Which orbitals give the best lower bound from a few operators: 6 electrons in 5 orbitals of cytosine with its H9–N1–C2–N8 dihedral at 150°

Cytosine (C₄H₅N₃O, SMILES Nc1cc[nH]c(=O)n1, with its heavy atoms numbered from the left), turned about its N1–C2 bond so that the dihedral H9–N1–C2–N8 is 150° (from 0°). Bond lengths in Å: C6–O 1.21; C2–N8 1.31. We keep 6 electrons in 5 delocalized RHF/6-31G orbitals, named by their main parts, and freeze the other 52. Filled in the mean field: 1 = π(C6–O) + π(C2–N8), 2 = sp(N8), 3 = π(C6–O) − π(C2–N8). Empty: 4 = π*(C2–N8) − π*(C6–O), 5 = π*(C2–N8) + π*(C6–O).

Let a_p and b_p remove an up and a down electron from orbital p, and E_pq = a_p†a_q + b_p†b_q. Then H = Σ h_pq E_pq + ½ Σ (pq|rs) (E_pq E_rs − δ_qr E_ps) is defined by these rounded integrals, with h_pq = h_qp and (pq|rs) = (qp|rs) = (rs|pq). Any others are set to zero. That can drop small repulsion integrals, apart from their mean field, which we add to h. With that and the rounding, this H is only a model of the active space. Energies are in millihartree.
h11 = −2280, h22 = −2690, h33 = −2189, h44 = −1548, h55 = −1790, h13 = 181, h14 = 130, h15 = 184, h23 = −2, h34 = −133, h35 = −295, h45 = 102
(11|11) = 414, (11|22) = 353, (11|33) = 388, (11|44) = 330, (11|55) = 379, (22|22) = 738, (22|33) = 392, (22|44) = 289, (22|55) = 414, (33|33) = 406, (33|44) = 321, (33|55) = 373, (44|44) = 360, (44|55) = 358, (55|55) = 416
(12|12) = 16, (13|13) = 153, (14|14) = 63, (15|15) = 70, (23|23) = 27, (24|24) = 2, (25|25) = 27, (34|34) = 65, (35|35) = 84, (45|45) = 129
(11|13) = 45, (11|14) = −19, (11|15) = −18, (11|34) = 54, (11|35) = 18, (11|45) = −78, (22|13) = −130, (22|14) = −40, (22|15) = −76, (22|23) = 2, (22|34) = 9, (22|35) = 133, (22|45) = 35, (33|13) = 12, (33|14) = 16, (33|15) = −56, (33|34) = 46, (33|35) = 21, (33|45) = −23, (44|13) = −4, (44|14) = −2, (44|15) = 25, (44|34) = −18, (44|35) = −12, (44|45) = 5, (55|13) = −41, (55|14) = −32, (55|15) = −5, (55|35) = 50, (55|45) = −11
(12|23) = −21, (12|24) = −5, (12|25) = −20, (13|14) = 33, (13|15) = 2, (13|34) = 66, (13|35) = −78, (13|45) = −93, (14|15) = −31, (14|34) = 9, (14|35) = −49, (14|45) = 35, (15|34) = −38, (15|35) = −16, (15|45) = −13, (23|24) = 6, (23|25) = 26, (24|25) = 6, (34|35) = −7, (34|45) = −63, (35|45) = 5

E₀ is the lowest energy of this finite-basis H for 6 electrons with total spin 0. ⟨H⟩ is linear in the moments γ_pq = ⟨E_pq⟩ and Γ(pq|rs) = ⟨E_pq E_rs⟩ − δ_qr γ_ps, the spin-free one- and two-electron reduced density matrices (RDMs). As H is real, we can take the state to be real, with γ_pq = γ_qp and Γ(pq|rs) = Γ(rs|pq) = Γ(qp|sr). Minimizing ⟨H⟩ over all values of the moments that meet a chosen set of necessary conditions is a semidefinite program, and gives a lower bound (the variational 2-RDM method, or bootstrap).

Our operators are the excitations E_pq, the triplet excitations M_pq = √6 b_p†a_q, the singlet pairs S_pq = b_q a_p + b_p a_q, the triplet pairs T_pq = √6 a_q a_p, the hole pairs S† and T†, and c_p = √2 a_p and c†. The square roots only clear fractions. Averaging a state over all directions of its spin leaves γ and Γ unchanged, so we always do so, for trial states too. Then γ and Γ determine the averages of our operators' products. Normal ordering gives
⟨E_pq†E_rs⟩ = δ_pr γ_qs + Γ(qp|rs)
⟨M_pq†M_rs⟩ = 3δ_pr γ_qs − Γ(qp|rs) − 2Γ(qs|rp)
⟨S_pq†S_rs⟩ = Γ(pr|qs) + Γ(ps|qr)
⟨T_pq†T_rs⟩ = Γ(pr|qs) − Γ(ps|qr)
⟨c_p†c_q⟩ = γ_pq
For holes, replace γ_pq by 2δ_pq − γ_pq, and add 2δ_pq w_rs + 2δ_rs w_pq − δ_ps w_rq − δ_rq w_ps to each Γ(pq|rs), where w = δ − γ.

The N-representability conditions that we impose are:
- Sum rules, two for the number of electrons and one for the total spin: Σ γ_pp = 6, Σ_r Γ(pq|rr) = 5γ_pq and Σ_r Γ(pr|rq) = −γ_pq.
- Box bounds: 0 ≤ γ_pp ≤ 2, 0 ≤ Γ(pp|qq) ≤ 4, and any other γ is within ±1 and Γ within ±2.
- ⟨A†A⟩ ≥ 0 for each single operator A above.
- The square O†O has ⟨O†O⟩ ≥ 0 for every real combination O of the operators in a chosen basis, so that their moment matrix ⟨A†B⟩ is positive semidefinite. It has a block for each type of operator, and the constant 1 counts as type E. Complete blocks give the P (S, T), Q (S†, T†) and G (E, M) conditions.

This H is small enough to diagonalize, so we do that first. To make a trial state, we take the main kets of the exact lowest state, and optimize and round their amplitudes. This trial state, which we don't normalize, gives an upper bound. In its kets, pq creates the singlet pair a_p†b_q† + a_q†b_p†, and pp creates a_p†b_p†.
ψ = 200|11 22 33⟩ − 16|11 22 44⟩ − 16|11 22 55⟩ − 12|22 33 44⟩ − 12|22 33 55⟩ − 9|11 22 34⟩ − 9|13 22 45⟩ + 6|22 33 45⟩ − 4|11 33 55⟩ + 4|13 22 44⟩ + 4|15 22 33⟩ − 3|13 22 55⟩ + 3|22 44 55⟩ + 2|14 22 35⟩ + 2|22 34 55⟩
Its energy is U ≈ −8651.997, and its correlation energy, counted from its first ket, is 32. The orbitals hold 1.97, 2.00, 1.96, 0.04 and 0.03 electrons. By the gap we mean U minus the lower bound, and by a gain or loss a rise or fall of the lower bound. We also solve with complete blocks beforehand, and use that bound and E₀ to judge our progress and decide when to stop.

We start with these operators in the basis:
Complete blocks: S, T
The bound is then −9984.

A complete block is the same condition in any orbitals, but a few operators are not, and nor are the box bounds. We add up to 26 operators in these orbitals, and then start again in localized orbitals that span the same space. To set that budget, we made a first run in each set of orbitals, not shown here. Each could go past 14 operators while its gap was still large, but had to stop once it had 26 or more. They added 26 and 26 respectively, and both were cut off with their gaps still large. We took the smallest number, but at least 14. At each step we look for single operators or small groups that would rule out the current minimizer, and shortlist them, mainly by cheap estimates that use ψ. We try each candidate by solving again, and keep the one that raises the bound most per operator. Those that we show or work through are picked afterwards: the winner, and a sample that favours large gains and violations. Choices are made before rounding, and ties or very near ties are broken arbitrarily. Gains, losses and computed bounds follow from the rounded gaps, so a very small gain or loss shows as zero. Moments, matrix entries, weights and other diagnostics are each rounded from unrounded values, so they can disagree in the last digits, or show as zero when small. Numbers are computed in floating point unless they are called proved. Proved bounds are rounded outwards, and the windows between them come from the printed numbers, as do percentages. By the minimizer we mean the optimal moments, taken near their analytic centre if they aren't unique.

The dual solution is a certificate: it writes ⟨H⟩ as the bound plus nonnegative terms, such as weighted squares. A term's slack is its value in ψ, so the slacks add up to the gap and show where the bound, or ψ, falls short. In a tight certificate, an operator's square can therefore have a large weight only if the operator nearly annihilates ψ. A certificate's split into squares isn't unique, so squares that we quote in different places can come from different splits. If a square averages to −v at the minimizer, forcing it up to zero should raise the bound by about kv²/2, where k is its stiffness. A new operator often gains more than that, since it allows other squares too. One extra solve gives the stiffness of every square: 1/k = gᵀ(∇²Φ)⁻¹g, where g is the gradient of that average with respect to the independent moments, and Φ = −μ Σ log det is the interior-point solver's barrier, summed over the blocks and scalar inequalities, at the central path's point with μ = gap/200.

Step 1. The gap is 1332. We try 22 candidates, and show 12.
Slack in each block or other part of the certificate, leaving out any that rounds to zero: box bounds 100, single operators 19, S 967, T 246.
Terms with most slack, taking at most one from each block: the square of S33 + 0.96 S11 + 0.42 S14 + 0.23 S55 + … with weight 52 has 370; the square of T15 − 0.93 T13 + 0.81 T35 − 0.53 T34 + … with weight 27 has 138; 50(2 − Γ(13|22)) has 100.
(a) The minimizer has Γ(13|22) = 2 (−0.01 in ψ; coefficient −260 in ⟨H⟩, counting every term with this moment) and γ15 = −0.54 (0.03 in ψ; coefficient 368 in ⟨H⟩). For A = T23†, B = T12† and C = T25†,
⟨A†A⟩ = 6 − 3γ22 − 3γ33 + Γ(22|33) − Γ(23|32) = 0
⟨A†B⟩ = 3γ13 + Γ(12|23) − Γ(13|22) = −1.33, ⟨B†B⟩ = 6 − 3γ11 − 3γ22 + Γ(11|22) − Γ(12|21) = 0.07
⟨A†C⟩ = −3γ35 + Γ(22|35) − Γ(23|52) = −1.84, ⟨B†C⟩ = 3γ15 + Γ(12|25) − Γ(15|22) = −1.51, ⟨C†C⟩ = 6 − 3γ22 − 3γ55 + Γ(22|55) − Γ(25|52) = 0.78
So O = A + 0.9B + 0.9C has ⟨O†O⟩ = −7.5, against 0 in ψ.
Adding T12†, T23† and T25† would give the enlarged matrix the lowest eigenvalue −2.9, whose eigenvector's square has stiffness 220, which suggests a gain of 925. They gain 400.
(b) The minimizer has Γ(13|13) = −1.75 (0.02 in ψ; coefficient 153 in ⟨H⟩) and Γ(11|13) = −1.15 (0.00 in ψ; coefficient 90 in ⟨H⟩). For A = S11†, B = S33† and C = S13†,
⟨A†A⟩ = 4 − 4γ11 + 2Γ(11|11) = 0
⟨A†B⟩ = 2Γ(13|13) = −3.49, ⟨B†B⟩ = 4 − 4γ33 + 2Γ(33|33) = 0.07
⟨A†C⟩ = −2γ13 + 2Γ(11|13) = −3.19, ⟨B†C⟩ = −2γ13 + 2Γ(13|33) = 1.38, ⟨C†C⟩ = 2 − γ11 − γ33 + Γ(11|33) + Γ(13|31) = 0
So O = A + 0.7B + 0.6C has ⟨O†O⟩ = −7.5, against 0.14 in ψ.
Adding S11†, S13† and S33† would give eigenvalue −4.1 and stiffness 110, so we expect 925. They gain 446.
(c) The minimizer has Γ(13|13) = −1.75 (0.02 in ψ; coefficient 153 in ⟨H⟩), γ11 = 1.84, γ33 = 1.91, Γ(11|11) = 1.69 and Γ(33|33) = 1.85. For O = S11† + S33†,
⟨O†O⟩ = [4 − 4γ11 + 2Γ(11|11)] + [4 − 4γ33 + 2Γ(33|33)] + 4Γ(13|13) = 0.02 + 0.06 − 7.00 = −6.92, against 0.16 in ψ.
Adding S11† and S33† would give eigenvalue −3.5 and stiffness 150, so we expect 919. They gain 258.
Gains from other candidates: E13 and E22 → 162; E13, E31 and E53 → 369; M11 and M13 → 93; M11, M13 and M32 → 95; M12 and M32 → 226; M13 and M31 → 229; M15 and M33 → 152; S11† and S13† → 126; S13† and S35† → 162.
We keep S11†, S13† and S33†. Since S33† puts an electron into the nearly full π(C6–O) − π(C2–N8), it nearly annihilates ψ, and its square averages to only 0.050 there. The new certificate has S33† in the square of S13† + 0.85 S11† + 0.82 S33†, with weight 63.

Step 2. The gap is 886. We try 22 candidates, and show 7.
Terms with most slack: the square of S23 + 0.54 S25 − 0.48 S12 − 0.12 S24 + … with weight 86 has 209; the square of T25 + 0.98 T23 + 0.66 T12 − 0.12 T24 + … with weight 25 has 202.
The off-diagonal moments that lower the minimizer's energy most, relative to ψ, are Γ(13|22) = 1.30 (−0.01 in ψ; coefficient −260 in ⟨H⟩), Γ(22|35) = −1.08 (0.00 in ψ; coefficient 266 in ⟨H⟩) and γ34 = 0.87 (−0.08 in ψ; coefficient −266 in ⟨H⟩).
add | lowest eigenvector of the enlarged matrix | eigenvalue −v | eigenvector's square in ψ | k | kv²/2 | gain
E22, E31, E44 | 0.7 E31 + 0.6 E44 − 0.5 E22 | −1.8 | 0.81 | 160 | 259 | 144
M14, M24, M34 | 0.6 M24 + 0.6 M34 − 0.5 M14 | −4.2 | 0.02 | 6.4 | 56 | 79
S12† | 0.7 S12† − 0.5 S33† − 0.4 S11† + 0.3 S13† | −2.0 | 0.03 | 10 | 20 | 3
S15† | 0.7 S33† − 0.6 S15† + 0.3 S11† + 0.04 S13† | −0.93 | 0.045 | 190 | 82 | 58
S35† | 0.7 S35† − 0.7 S13† + 0.06 S33† + … | −1.0 | 0.01 | 250 | 125 | 70
S44† | 0.7 S44† + 0.6 S11† + 0.2 S13† + 0.1 S33† | −0.28 | 1.8 | 65 | 3 | 2
T12†, T23†, T25† | 0.6 T12† + 0.6 T23† + 0.4 T25† | −2.9 | 0 | 300 | 1262 | 293
We keep T12†, T23† and T25†. Since T12† puts an electron into the nearly full sp(N8), it nearly annihilates ψ, and its square averages to about 0 there. The new certificate has T12† in the square of T12† + 0.85 T23† + 0.71 T25†, with weight 65, and its cross terms with T12† supply −110 of the coefficient −260 of Γ(13|22) in ⟨H⟩.

Step 3. The gap is 593. We try 27 candidates, and show 8.
Slack by part: single operators 3, S 373, S† 10, T 207.
Terms with most slack: the square of T24 − 0.64 T23 + 0.34 T12 − 0.05 T25 + … with weight 30 has 107; the square of S15 − 0.57 S33 − 0.42 S22 + 0.41 S13 + … with weight 47 has 100.
Off the diagonal, the energy is lowered most by γ13 = −0.68 (−0.01 in ψ; coefficient 362 in ⟨H⟩), γ34 = 0.72 (−0.08 in ψ; coefficient −266 in ⟨H⟩) and Γ(13|34) = −1.51 (0.00 in ψ; coefficient 132 in ⟨H⟩).
add | eigenvector | −v | in ψ | k | kv²/2 | gain
E12, E32 | 0.7 E12 − 0.7 E32 | −1.3 | 0.03 | 120 | 101 | 77
E31, E45 | 0.7 E45 − 0.7 E31 | −0.59 | 0.016 | 240 | 42 | 33
M14, M34 | 0.7 M34 − 0.7 M14 | −1.4 | 0.03 | 36 | 35 | 41
S12† | 0.7 S12† − 0.5 S33† − 0.4 S11† + 0.3 S13† | −2.4 | 0.03 | 4.0 | 12 | 1
S14† | 0.7 S14† + 0.6 S33† + 0.4 S13† + 0.2 S11† | −1.2 | 0.04 | 210 | 151 | 80
S22† | 0.7 S22† + 0.4 S11† − 0.4 S13† + 0.4 S33† | −2.3 | 0.03 | 14 | 37 | 22
S34† | 0.7 S34† + 0.6 S13† + 0.5 S11† + 0.06 S33† | −0.93 | 0.022 | 230 | 99 | 72
S44† | 0.6 S11† + 0.6 S44† − 0.5 S13† + 0.4 S33† | −0.61 | 1.0 | 32 | 6 | 5
We keep S14†. The new certificate has S14† in the square of S13† + 0.6 S33† + 0.52 S14† + 0.4 S11†, with weight 81, and its cross terms with S14† supply 100 of the coefficient 132 of Γ(13|43) in ⟨H⟩.

Step 4. The gap is 513. We try 25 candidates, and show 11.
(a) The minimizer has Γ(13|35) = 1.28 (−0.03 in ψ; coefficient −156 in ⟨H⟩) and Γ(11|33) = 3.07 (3.87 in ψ). For A = S13† and B = S35†,
⟨A†A⟩ = 2 − γ11 − γ33 + Γ(11|33) + Γ(13|31) = 0.03
⟨A†B⟩ = −γ15 + Γ(13|35) + Γ(15|33) = 0.77, ⟨B†B⟩ = 2 − γ33 − γ55 + Γ(33|55) + Γ(35|53) = 0
So O = A − B has ⟨O†O⟩ = −1.5, against 0.03 in ψ.
Adding S35† would give eigenvalue −0.84 and stiffness 340, so we expect 120. It gains 82.
(b) The minimizer has Γ(13|34) = −1.37 (0.00 in ψ; coefficient 132 in ⟨H⟩) and Γ(11|33) = 3.07 (3.87 in ψ). For A = S13† and B = S34†,
⟨A†A⟩ = 2 − γ11 − γ33 + Γ(11|33) + Γ(13|31) = 0.03
⟨A†B⟩ = −γ14 + Γ(13|34) + Γ(14|33) = −0.83, ⟨B†B⟩ = 2 − γ33 − γ44 + Γ(33|44) + Γ(34|43) = 0.40
So O = A + 0.8B has ⟨O†O⟩ = −1.0, against 0.03 in ψ.
Adding S34† would give eigenvalue −1.1 and stiffness 120, so we expect 73. It gains 94.
(c) The minimizer has Γ(13|44) = −1.01 (−0.02 in ψ; coefficient −8 in ⟨H⟩), Γ(33|44) = 1.18 (0.03 in ψ), Γ(11|44) = 1.15 (0.04 in ψ), γ44 = 0.75, Γ(14|41) = −0.40, Γ(14|43) = 0.23 and Γ(34|43) = −0.31. For O = M14 − M34,
⟨O†O⟩ = [3γ44 − 2Γ(11|44) − Γ(14|41)] + [3γ44 − 2Γ(33|44) − Γ(34|43)] + 2[2Γ(13|44) + Γ(14|43)] = 0.35 + 0.20 − 3.58 = −3.03, against 0.05 in ψ.
Adding M14 and M34 would give eigenvalue −1.5 and stiffness 43, so we expect 48. They gain 39.
Gains from other candidates: E12 and E32 → 59; S22† → 22; S24† → 2; S25† → 3; S55† → 5; T15† → 2; T24† → 12; T34† → 1.
We keep S34†. The new certificate has S34† in the square of S13† + 0.49 S34† + 0.38 S11† + 0.18 S33† + …, with weight 120, and its cross terms with S34† supply 118 of the coefficient 132 of Γ(13|34) in ⟨H⟩.

In tables, O combines the new operators, and perhaps some already in the basis, so that its square has a negative average at the minimizer.

Steps 5 to 12, showing only what we keep:
step | gap | add | O | ⟨O†O⟩ | in ψ | gain
5 | 419 | S15† | S15† − 0.9 S33† | −1.6 | 0.04 | 104
6 | 315 | S35† | S35† − 0.8 S13† − 0.7 S15† | −1.1 | 0.02 | 56
7 | 258.5 | S22† | S22† + 0.9 S33† | −3.2 | 0.05 | 77.5
8 | 181.0 | E21, E23 | E21 − 0.9 E23 | −1.2 | <0.01 | 26.4
9 | 154.6 | S45† | S35† − 0.9 S34† + 0.3 S45† | −0.16 | 0.27 | 14.3
10 | 140.3 | S44† | S11† + 0.8 S33† + 0.4 S44† | −0.47 | 0.36 | 11.7
11 | 128.6 | S55† | S11† + 0.7 S33† + 0.3 S55† | −0.33 | 0.19 | 14.4
12 | 114.2 | E24 | E23 + 0.7 E24 | −0.31 | 0.001 | 5.7

Step 13. The gap is 108.5. We try 39 candidates, and show 5.
Slack by part: single operators 1, S 69, S† 14, T 25.
Terms with most slack: the square of S25 + 0.45 S23 − 0.36 S12 + 0.22 S24 + … with weight 90 has 58; the square of T15 + 0.92 T35 + 0.74 T45 − 0.48 T13 + … with weight 15 has 20.
Off the diagonal, the energy is lowered most by Γ(22|35) = −0.33 (0.00 in ψ; coefficient 266 in ⟨H⟩), Γ(14|35) = 0.85 (0.13 in ψ; coefficient −98 in ⟨H⟩), γ13 = −0.20 (−0.01 in ψ; coefficient 362 in ⟨H⟩) and Γ(13|35) = 0.38 (−0.03 in ψ; coefficient −156 in ⟨H⟩).
Gains from some candidates: E25 → 4.7; E31 → 0.1; M22 and M23 → 3.5; S23† → 4.9; T24† → 1.0.
A larger group can help where its members can't. So when progress is slow, we may also add many of a block's operators at once, and repeatedly drop those that the certificate needs least. Of the groups along the way that are small enough for one step (never over 14) and keep over 15% of the gain that the pruning starts with, we take the one that gains most per operator. Blocks that are hardly violated or lack fewer than four operators are left out. A dash means that the operators added gain too little to be worth pruning, or that pruning left no such group.
block | lowest eigenvalue if complete | missing operators | gain from all | group left by pruning | its gain | per operator
E | −3.3 | 23 | 102.1 | 1, E11, E13, E33, E35, E44, E45, E55 | 76.6 | 9.6
M | −4.9 | 25 | 94.2 | M11, M13, M15, M33, M35, M44, M55 | 41.3 | 5.9
S† | −2.7 | 4 | 83.0 | S12†, S23†, S25† | 82.2 | 27.4
T† | −2.2 | 7 | 56.2 | T13†, T14†, T15†, T34†, T35†, T45† | 50.2 | 8.4
c† | −0.47 | 5 | 0.7 | – | – | –
We keep S12†, S23† and S25†.

Steps 14 to 17, showing only what we keep:
step | gap | add | O | ⟨O†O⟩ | in ψ | gain
14 | 26.30 | T24† | T24† − 0.9 T23† | −0.38 | 0.002 | 5.43
15 | 20.87 | T14†, T35† | T14† − 0.6 T35† | −0.15 | 0.010 | 3.49
16 | 17.38 | E14, E53 | E14 − 0.3 E53 | −0.13 | 0.12 | 3.33
17 | 14.05 | E54 | E54 + 0.8 E14 | −0.054 | 0.047 | 1.99

With 26 operators added, the bound is −8664.06 and the gap is 12.06.

The sum-of-squares certificate for the conditions that we chose, rounded to rational numbers and verified in exact arithmetic, proves E₀ ≥ −8664.06. These are some of its main squares:
weight | operator | slack
227 | S13† − 0.28 S35† + 0.26 S34† + 0.15 S14† + … | 0.6
149 | S45 − 0.27 S34 − 0.13 S55 − 0.1 S13 + … | 0.3
53 | S55 + 0.69 S44 + 0.17 S33 − 0.14 S34 + … | 1.1
To see why S45 and S13 go together, note that S45|13 22 45⟩ = −2 S13|11 22 33⟩ and S45|14 22 35⟩ = S13|11 22 33⟩. In ψ, |13 22 45⟩, |14 22 35⟩ and |11 22 33⟩ have amplitudes −9, 2 and 200, so they cancel in S45 − 0.1 S13. Its square averages to 0.0037 in ψ, against 0.023 for S45 alone.
Note that S55|11 22 55⟩ = S33|11 22 33⟩. These kets have amplitudes −16 and 200 in ψ, so they cancel in S55 + 0.08 S33. Its square averages to 0.018 in ψ, against 0.043 for S55 alone.

With the trial state, we have proved −8664.06 ≤ E₀ ≤ −8651.99, a window of 12.07, or 38% of ψ's correlation energy. Our earlier diagonalization gave E₀ ≈ −8652.32, so the lower bound is off by 11.74 and the upper by 0.33.

Now take localized orbitals. In terms of the first set of orbitals χ, they are:
1 = sp(N8) ≈ χ2
2 = π(C6–O) ≈ 0.72χ1 + 0.69χ3
3 = π(C2–N8) ≈ 0.69χ1 − 0.72χ3
4 = π*(C2–N8) ≈ 0.75χ4 + 0.66χ5
5 = π*(C6–O) ≈ −0.66χ4 + 0.75χ5
The integrals are rounded afresh, so E₀ may change a little:
h11 = −2691, h22 = −2056, h33 = −2414, h44 = −1551, h55 = −1787, h12 = 1, h23 = −53, h24 = −48, h25 = −55, h34 = 364, h35 = 134, h45 = −106
(11|11) = 738, (11|22) = 242, (11|33) = 503, (11|44) = 377, (11|55) = 326, (22|22) = 610, (22|33) = 245, (22|44) = 185, (22|55) = 472, (33|33) = 495, (33|44) = 409, (33|55) = 336, (44|44) = 492, (44|55) = 244, (55|55) = 511
(13|13) = 43, (14|14) = 19, (15|15) = 10, (23|23) = 10, (24|24) = 5, (25|25) = 128, (34|34) = 97, (35|35) = 51, (45|45) = 15
(11|23) = −14, (11|24) = 7, (11|25) = 43, (11|34) = −124, (11|35) = −89, (11|45) = 66, (22|23) = 11, (22|24) = 34, (22|25) = −116, (22|34) = −35, (22|35) = 55, (22|45) = −13, (33|23) = −10, (33|25) = 53, (33|34) = −73, (33|35) = −66, (33|45) = 49, (44|23) = −18, (44|24) = −19, (44|25) = 34, (44|34) = 40, (44|35) = −55, (44|45) = 21, (55|23) = 28, (55|24) = 18, (55|25) = 21, (55|34) = −57, (55|35) = 51, (55|45) = 6
(12|13) = −5, (12|14) = 3, (12|15) = 3, (13|14) = −27, (13|15) = −19, (14|15) = 13, (23|25) = 20, (23|34) = −2, (23|35) = 18, (23|45) = −3, (24|25) = −15, (24|34) = −14, (24|35) = 2, (25|34) = −9, (25|35) = 6, (25|45) = 12, (34|35) = 23, (34|45) = −28, (35|45) = −21

As before, we first diagonalize H, solve with complete blocks, and make a trial state:
ψ = 200|11 22 33⟩ − 27|11 33 55⟩ − 20|11 22 44⟩ − 7|11 22 55⟩ + 7|11 25 33⟩ + 5|11 22 34⟩ + 5|11 33 45⟩ − 4|11 22 45⟩ − 4|11 23 44⟩ + 3|11 44 55⟩ − 2|11 24 33⟩ + 2|11 25 34⟩ − 2|22 33 44⟩ − 2|22 33 45⟩ − |11 25 44⟩ − |11 34 55⟩ + |11 35 44⟩
Its energy is U ≈ −8656.772, and its correlation energy, counted from its first ket, is 32. The orbitals hold 2.00, 1.96, 1.97, 0.03 and 0.04 electrons.

With the same starting basis, the bound is −9432.

Steps 1 to 16, showing only what we keep:
step | gap | add | O | ⟨O†O⟩ | in ψ | gain
1 | 775 | S22†, S23†, S25† | S22† + 0.6 S23† − 0.6 S25† | −3.9 | 0.06 | 239
2 | 536 | S35† | S25† + 0.9 S35† | −1.1 | 0.02 | 72
3 | 464 | T13†, T15† | T13† − 0.9 T15† | −3.5 | <0.01 | 84
4 | 380 | T14† | T13† − T14† | −4.0 | <0.01 | 105
5 | 275.3 | S24† | S22† + 0.8 S24† | −1.1 | 0.10 | 44.6
6 | 230.7 | T12† | T12† − 0.9 T13† | −3.2 | 0 | 28.4
7 | 202.3 | S33† | S22† − S33† | −3.7 | 0.10 | 20.1
8 | 182.2 | S11† | S11† + S33† | −6.0 | 0.06 | 39.5
9 | 142.7 | S34† | S33† − S34† | −1.1 | 0.03 | 43.0
10 | 99.7 | S55† | S22† + 0.3 S55† | −0.33 | 0.11 | 26.9
11 | 72.8 | S44† | S33† + 0.2 S44† | −0.16 | 0.047 | 7.4
12 | 65.4 | S45† | S33† − 0.8 S22† + 0.5 S45† | −0.56 | 0.40 | 11.5
13 | 53.9 | M11, M34 | M34 + 0.8 M11 | −0.53 | 0.064 | 7.2
14 | 46.7 | M23 | M11 + M34 − 0.8 M23 | −0.52 | 0.14 | 2.5
15 | 44.2 | M24 | M24 − 0.6 M23 | −0.49 | 0.048 | 2.5
16 | 41.7 | M25 | M24 − 0.7 M23 + 0.6 M25 | −0.30 | 0.079 | 2.9

Step 17. The gap is 38.8. We try 36 candidates, and show 14.
Slack by part: box bounds 1.3, single operators 1.6, M 2.4, S 16.9, S† 7.1, T 9.5.
(a) The minimizer has Γ(24|35) = −0.76 (−0.02 in ψ; coefficient 4 in ⟨H⟩) and Γ(33|44) = 0.23 (0.01 in ψ). For A = M34, B = M11 and C = M52,
⟨A†A⟩ = 3γ44 − 2Γ(33|44) − Γ(34|43) = 0.28
⟨A†B⟩ = −Γ(11|34) − 2Γ(13|41) = −0.32, ⟨B†B⟩ = 3γ11 − 3Γ(11|11) = 0.38
⟨A†C⟩ = −2Γ(24|35) − Γ(25|34) = 0.85, ⟨B†C⟩ = −Γ(11|25) − 2Γ(12|51) = 0.10, ⟨C†C⟩ = 3γ22 − 2Γ(22|55) − Γ(25|52) = 5.14
So O = A + 0.7B − 0.2C has ⟨O†O⟩ = −0.14, against 0.30 in ψ.
Adding M52 would give eigenvalue −0.14 and stiffness 160, so we expect 1.6. It gains 3.5.
(b) The minimizer has Γ(12|33) = −2 (0.00 in ψ; coefficient 0 in ⟨H⟩) and Γ(13|32) = 2 (0.00 in ψ; coefficient 0 in ⟨H⟩). For A = T13† and B = T23†,
⟨A†A⟩ = 6 − 3γ11 − 3γ33 + Γ(11|33) − Γ(13|31) = 0.07
⟨A†B⟩ = −3γ12 + Γ(12|33) − Γ(13|32) = −1.87, ⟨B†B⟩ = 6 − 3γ22 − 3γ33 + Γ(22|33) − Γ(23|32) = 0.26
So O = A + B has ⟨O†O⟩ = −3.4, against less than 0.01 in ψ.
Adding T23† would give eigenvalue −2.0 and stiffness 0.56, so we expect 1.1. It gains 1.2.
(c) The minimizer has Γ(45|54) = −0.22 (0.00 in ψ; coefficient 15 in ⟨H⟩), Γ(34|45) = −0.15 (0.00 in ψ; coefficient −56 in ⟨H⟩), γ44 = 0.22 and Γ(34|43) = −0.09. For O = E54 + 0.7 E34,
⟨O†O⟩ = [γ44 + Γ(45|54)] + 0.49[γ44 + Γ(34|43)] + 1.4Γ(34|45) = 0.000 + 0.064 − 0.210 = −0.146, against 0.036 in ψ.
Adding E34 and E54 would give eigenvalue −0.10 and stiffness 310, so we expect 1.6. They gain 2.2.
Gains from other candidates: E12, E21 and E33 → 0.5; M13 → 0.3; M14 → 0.0; M22 → 1.8; M51 → 0.0; M55 → 3.2; S12† → 0.0; S15† → 1.1; T24† → 1.2; T25† → 1.3; T34† → 0.0.
We keep M52, which moves an electron from π(C6–O) to π*(C6–O) and flips its spin.

Step 18. The gap is 35.3. We try 35 candidates, and show 14.
Terms with most slack: the square of S14 + 0.69 S15 − 0.23 S13 + 0.1 S12 with weight 55 has 8; the square of T45 + 0.98 T34 + 0.81 T25 + 0.54 T35 + … with weight 15 has 5.
(a) The minimizer has Γ(55|55) = 0.20 (0.04 in ψ) and Γ(35|54) = −0.13 (0.00 in ψ; coefficient −42 in ⟨H⟩). For A = M55, B = M24, C = M34 and D = M23,
⟨A†A⟩ = 3γ55 − 3Γ(55|55) = 0.170
⟨A†B⟩ = −Γ(24|55) − 2Γ(25|54) = 0.065, ⟨B†B⟩ = 3γ44 − 2Γ(22|44) − Γ(24|42) = 0.186
⟨A†C⟩ = −Γ(34|55) − 2Γ(35|54) = 0.156, ⟨B†C⟩ = −2Γ(23|44) − Γ(24|43) = −0.052, ⟨C†C⟩ = 3γ44 − 2Γ(33|44) − Γ(34|43) = 0.28
⟨A†D⟩ = −Γ(23|55) − 2Γ(25|53) = −0.092, ⟨B†D⟩ = 3γ34 − 2Γ(22|34) − Γ(23|42) = 0.136, ⟨C†D⟩ = −3Γ(23|43) = 0.043, ⟨D†D⟩ = 3γ33 − 2Γ(22|33) − Γ(23|32) = 0.46
So O = A − 0.8B − 0.7C + 0.5D has ⟨O†O⟩ = −0.070, against 0.077 in ψ.
Adding M55 would give eigenvalue −0.10 and stiffness 210, so we expect 1.1. It gains 2.2.
(b) The minimizer has γ12 = −0.71 (0.00 in ψ; coefficient 2 in ⟨H⟩). For A = S15† and B = S25†,
⟨A†A⟩ = 2 − γ11 − γ55 + Γ(11|55) + Γ(15|51) = 0.10
⟨A†B⟩ = −γ12 + Γ(12|55) + Γ(15|52) = 0.70, ⟨B†B⟩ = 2 − γ22 − γ55 + Γ(22|55) + Γ(25|52) = 0.05
So O = A − B has ⟨O†O⟩ = −1.3, against 0.01 in ψ.
Adding S15† would give eigenvalue −0.67 and stiffness 3.8, so we expect 0.9. It gains 1.1.
(c) The minimizer has γ12 = −0.71 (0.00 in ψ; coefficient 2 in ⟨H⟩). For A = T15† and B = T25†,
⟨A†A⟩ = 6 − 3γ11 − 3γ55 + Γ(11|55) − Γ(15|51) = 0.14
⟨A†B⟩ = −3γ12 + Γ(12|55) − Γ(15|52) = 2.03, ⟨B†B⟩ = 6 − 3γ22 − 3γ55 + Γ(22|55) − Γ(25|52) = 0
So O = A − B has ⟨O†O⟩ = −3.9, against 0.01 in ψ.
Adding T25† would give eigenvalue −2.0 and stiffness 0.89, so we expect 1.8. It gains 1.4.
Gains from other candidates: M12 → 0.2; M14 → 0.0; M32 → 0.2; M33 → 0.5; M35 → 1.9; M44 → 1.9; M45 → 1.8; S12† → 0.0; T23† → 1.3; T24† → 1.3; c1† and c2† → 1.2.
We keep M55, which flips the spin in π*(C6–O). The new certificate has M55 in the square of M24 − 0.7 M23 + 0.64 M25 − 0.58 M55 − 0.09 M52 + …, with weight 16, and its cross terms with M55 supply 31 of the coefficient 42 of Γ(25|55) in ⟨H⟩.

Step 19. The gap is 33.1. We try 34 candidates, and show 13.
(a) The minimizer has γ12 = −0.71 (0.00 in ψ; coefficient 2 in ⟨H⟩). For A = S15† and B = S25†,
⟨A†A⟩ = 2 − γ11 − γ55 + Γ(11|55) + Γ(15|51) = 0.10
⟨A†B⟩ = −γ12 + Γ(12|55) + Γ(15|52) = 0.69, ⟨B†B⟩ = 2 − γ22 − γ55 + Γ(22|55) + Γ(25|52) = 0.05
So O = A − B has ⟨O†O⟩ = −1.2, against 0.01 in ψ.
Adding S15† would give eigenvalue −0.66 and stiffness 3.9, so we expect 0.8. It gains 1.1.
(b) The minimizer has Γ(33|55) = 0.30 (0.08 in ψ), Γ(13|51) = 0.12 (0.00 in ψ; coefficient −38 in ⟨H⟩), Γ(11|35) = 0.17 (0.00 in ψ; coefficient −178 in ⟨H⟩), γ11 = 1.90, γ55 = 0.23, Γ(11|11) = 1.81 and Γ(35|53) = −0.07. For O = M35 + 0.9 M11,
⟨O†O⟩ = [3γ55 − 2Γ(33|55) − Γ(35|53)] + 0.81[3γ11 − 3Γ(11|11)] − 1.8[Γ(11|35) + 2Γ(13|51)] = 0.16 + 0.22 − 0.74 = −0.36, against 0.012 in ψ.
Adding M35 would give eigenvalue −0.32 and stiffness 38, so we expect 1.9. It gains 3.2.
(c) The minimizer has Γ(12|33) = −2 (0.00 in ψ; coefficient 0 in ⟨H⟩) and Γ(13|32) = 2 (0.00 in ψ; coefficient 0 in ⟨H⟩). For A = T13† and B = T23†,
⟨A†A⟩ = 6 − 3γ11 − 3γ33 + Γ(11|33) − Γ(13|31) = 0.05
⟨A†B⟩ = −3γ12 + Γ(12|33) − Γ(13|32) = −1.86, ⟨B†B⟩ = 6 − 3γ22 − 3γ33 + Γ(22|33) − Γ(23|32) = 0.26
So O = A + 0.9B has ⟨O†O⟩ = −3.1, against less than 0.01 in ψ.
Adding T23† would give eigenvalue −2.1 and stiffness 0.47, so we expect 1.0. It gains 1.2.
Gains from other candidates: E34 and E54 → 1.6; M13 → 0.3; M14 → 0.0; M31 → 0.0; M45 → 2.3; S12† → 0.0; S14† → 1.1; T25† → 1.3; T45† → 0.1; c1† and c2† → 1.1.
We keep M35, which moves an electron from π*(C6–O) to π(C2–N8) and flips its spin. The new certificate has M35 in the square of M34 − 0.63 M55 + 0.61 M35 + 0.56 M24 + …, with weight 19, and its cross terms with M35 supply 45 of the coefficient 102 of Γ(35|55) in ⟨H⟩.

Step 20. The gap is 29.86. We try 33 candidates, and show 11.
(a) The minimizer has γ55 = 0.16 (0.04 in ψ) and Γ(13|25) = −0.16 (0.00 in ψ; coefficient 0 in ⟨H⟩). For A = T35† and B = T12†,
⟨A†A⟩ = 6 − 3γ33 − 3γ55 + Γ(33|55) − Γ(35|53) = 0.02
⟨A†B⟩ = Γ(13|25) − Γ(15|23) = −0.32, ⟨B†B⟩ = 6 − 3γ11 − 3γ22 + Γ(11|22) − Γ(12|21) = 0.16
So O = A + 0.8B has ⟨O†O⟩ = −0.39, against 0.067 in ψ.
Adding T35† would give eigenvalue −0.33 and stiffness 0.57, so we expect 0.03. It gains 0.03.
(b) The minimizer has γ12 = −0.69 (0.00 in ψ; coefficient 2 in ⟨H⟩), γ11 = 1.91 and γ22 = 1.85. For O = c1† − c2†,
⟨O†O⟩ = [2 − γ11] + [2 − γ22] + 2γ12 = 0.09 + 0.15 − 1.38 = −1.14, against 0.04 in ψ.
Adding c1† and c2† would give eigenvalue −0.57 and stiffness 10, so we expect 1.6. They gain 1.15.
(c) The minimizer has Γ(33|44) = 0.17 (0.01 in ψ) and Γ(24|35) = −0.58 (−0.02 in ψ; coefficient 4 in ⟨H⟩). For A = M34, B = M11, C = M43 and D = M52,
⟨A†A⟩ = 3γ44 − 2Γ(33|44) − Γ(34|43) = 0.214
⟨A†B⟩ = −Γ(11|34) − 2Γ(13|41) = −0.195, ⟨B†B⟩ = 3γ11 − 3Γ(11|11) = 0.26
⟨A†C⟩ = −3Γ(34|34) = 0.90, ⟨B†C⟩ = −Γ(11|34) − 2Γ(13|41) = −0.19, ⟨C†C⟩ = 3γ33 − 2Γ(33|44) − Γ(34|43) = 5.48
⟨A†D⟩ = −2Γ(24|35) − Γ(25|34) = 0.53, ⟨B†D⟩ = −Γ(11|25) − 2Γ(12|51) = 0.01, ⟨C†D⟩ = −2Γ(23|45) − Γ(25|43) = 0.06, ⟨D†D⟩ = 3γ22 − 2Γ(22|55) − Γ(25|52) = 5.46
So O = A + 0.5B − 0.1C − 0.1D has ⟨O†O⟩ = −0.073, against 0.063 in ψ.
Adding M43 would give eigenvalue −0.10 and stiffness 250, so we expect 1.3. It gains 3.70.
Gains from other candidates: M12 → 0.07; M12, M21 and M33 → 2.15; M13 → 0.31; M32 → 0.66; S13† → 0.20; S14† → 1.16; T24† → 1.29; T25† → 1.34.
We keep M43, which moves an electron from π(C2–N8) to π*(C2–N8) and flips its spin. Note that M34|11 22 44⟩ = −M43|11 22 33⟩. These kets have amplitudes −20 and 200 in ψ, so they cancel in M34 − 0.1 M43. Its square averages to 0.0049 in ψ, against 0.064 for M34 alone. The new certificate has M43 in the square of M34 + 0.68 M11 + 0.46 M35 − 0.14 M43 + …, with weight 37, and its cross terms with M43 supply 31 of the coefficient 97 of Γ(34|34) in ⟨H⟩.

Step 21. The gap is 26.16. We try 31 candidates, and show 8.
Slack by part: box bounds 1.3, single operators 1.1, M 3.5, S 6.7, S† 7.1, T 6.4, T† 0.1.
Terms with most slack: the square of T34 + 0.95 T45 + 0.7 T25 + 0.61 T35 + … with weight 20 has 5; the square of S25† + 0.69 S23† − 0.6 S33† + 0.43 S35† + … with weight 64 has 4.4; the square of S14 + 0.59 S15 − 0.12 S13 + 0.05 S12 with weight 48 has 3.1.
Off the diagonal, the energy is lowered most by Γ(11|35) = 0.11 (0.00 in ψ; coefficient −178 in ⟨H⟩), Γ(11|45) = −0.13 (0.00 in ψ; coefficient 132 in ⟨H⟩), Γ(33|45) = −0.16 (−0.01 in ψ; coefficient 98 in ⟨H⟩) and Γ(22|35) = −0.12 (0.00 in ψ; coefficient 110 in ⟨H⟩).
add | eigenvector | −v | in ψ | k | kv²/2 | gain
M13 | 0.7 M13 − 0.7 M23 + 0.2 M25 − 0.1 M11 + … | −1.9 | 0.06 | 0.16 | 0.29 | 0.30
M42 | 0.8 M35 + 0.4 M34 − 0.3 M55 + 0.1 M42 + … | −0.11 | 0.12 | 270 | 1.6 | 3.68
S13† | 0.7 S13† − 0.6 S23† + 0.2 S11† − 0.2 S33† + … | −0.80 | 0.005 | 0.18 | 0.06 | 0.20
S14† | 0.7 S14† − 0.7 S24† − 0.1 S34† − 0.1 S11† + … | −0.64 | 0.024 | 4.9 | 1.0 | 1.15
S15† | 0.7 S25† − 0.7 S15† + 0.1 S35† + 0.09 S22† + … | −0.65 | 0.007 | 3.5 | 0.74 | 1.13
T23† | 0.7 T23† + 0.6 T13† − 0.3 T15† + 0.1 T14† + … | −2.0 | <0.01 | 0.57 | 1.1 | 1.24
T25† | 0.7 T25† − 0.7 T15† + 0.09 T12† + … | −2.0 | <0.01 | 1.1 | 2.2 | 1.32
T45† | 0.9 T13† − 0.3 T15† − 0.2 T45† − 0.2 T12† + … | −0.22 | 0.22 | 2.7 | 0.07 | 0.08
We keep M42, which moves an electron from π(C6–O) to π*(C2–N8) and flips its spin. The new certificate has M42 in the square of M34 + 0.75 M35 − 0.43 M55 + 0.11 M42 + …, with weight 36, and its cross terms with M42 supply −12 of the coefficient −18 of Γ(25|34) in ⟨H⟩.

Step 22. The gap is 22.48. We try 25 candidates.
As a check, we then solve for each operator not yet in block M, with these gains: M12 → 0.04; M13 → 0.30; M14 → 0.00; M15 → 0.00; M21 → 0.00; M22 → 1.75; M31 → 0.00; M32 → 1.48; M33 → 0.73; M41 → 0.00; M44 → 1.47; M45 → 1.44; M51 → 0.00; M53 → 1.95; M54 → 0.93.
And for each not yet in block S†: S12† → 0.00; S13† → 0.20; S14† → 1.30; S15† → 1.19.
And for each not yet in block T†: T23† → 1.23; T24† → 1.28; T25† → 1.32; T34† → 0.01; T35† → 0.02; T45† → 0.03.
The best of these is also the best of our candidates. We keep M53, which moves an electron from π(C2–N8) to π*(C6–O) and flips its spin.

With 26 operators added, the bound is −8677.30 and the gap is 20.53.

The sum-of-squares certificate for the conditions that we chose, rounded to rational numbers and verified in exact arithmetic, proves E₀ ≥ −8677.31. These are some of its main squares:
weight | operator | slack
72 | S55 + 0.56 S35 − 0.2 S45 + 0.19 S22 + … | 1.9
61 | S44 + 0.91 S34 − 0.29 S35 − 0.18 S24 + … | 0.6
54 | M34 + 0.46 M11 + 0.45 M35 − 0.16 M55 + … | 2.4
Note that S55|11 33 55⟩ = S22|11 22 33⟩. These kets have amplitudes −27 and 200 in ψ, so they cancel in S55 + 0.14 S22. Its square averages to 0.0050 in ψ, against 0.076 for S55 alone.

With the trial state, we have proved −8677.31 ≤ E₀ ≤ −8656.77, a window of 20.54, or 64% of ψ's correlation energy. Our earlier diagonalization gave E₀ ≈ −8657.10, so the lower bound is off by 20.21 and the upper by 0.33.

Each set of orbitals has its own trial state, and complete blocks would leave them gaps of 2.201 and 2.193. So to compare them, we give how far each gap is above that:
operators added, at most | delocalized orbitals | localized orbitals
0 | 1330 | 773
5 | 884 | 462
10 | 256.3 | 180.0
16 | 112.0 | 51.7
21 | 18.67 | 33.1
26 | 9.86 | 18.34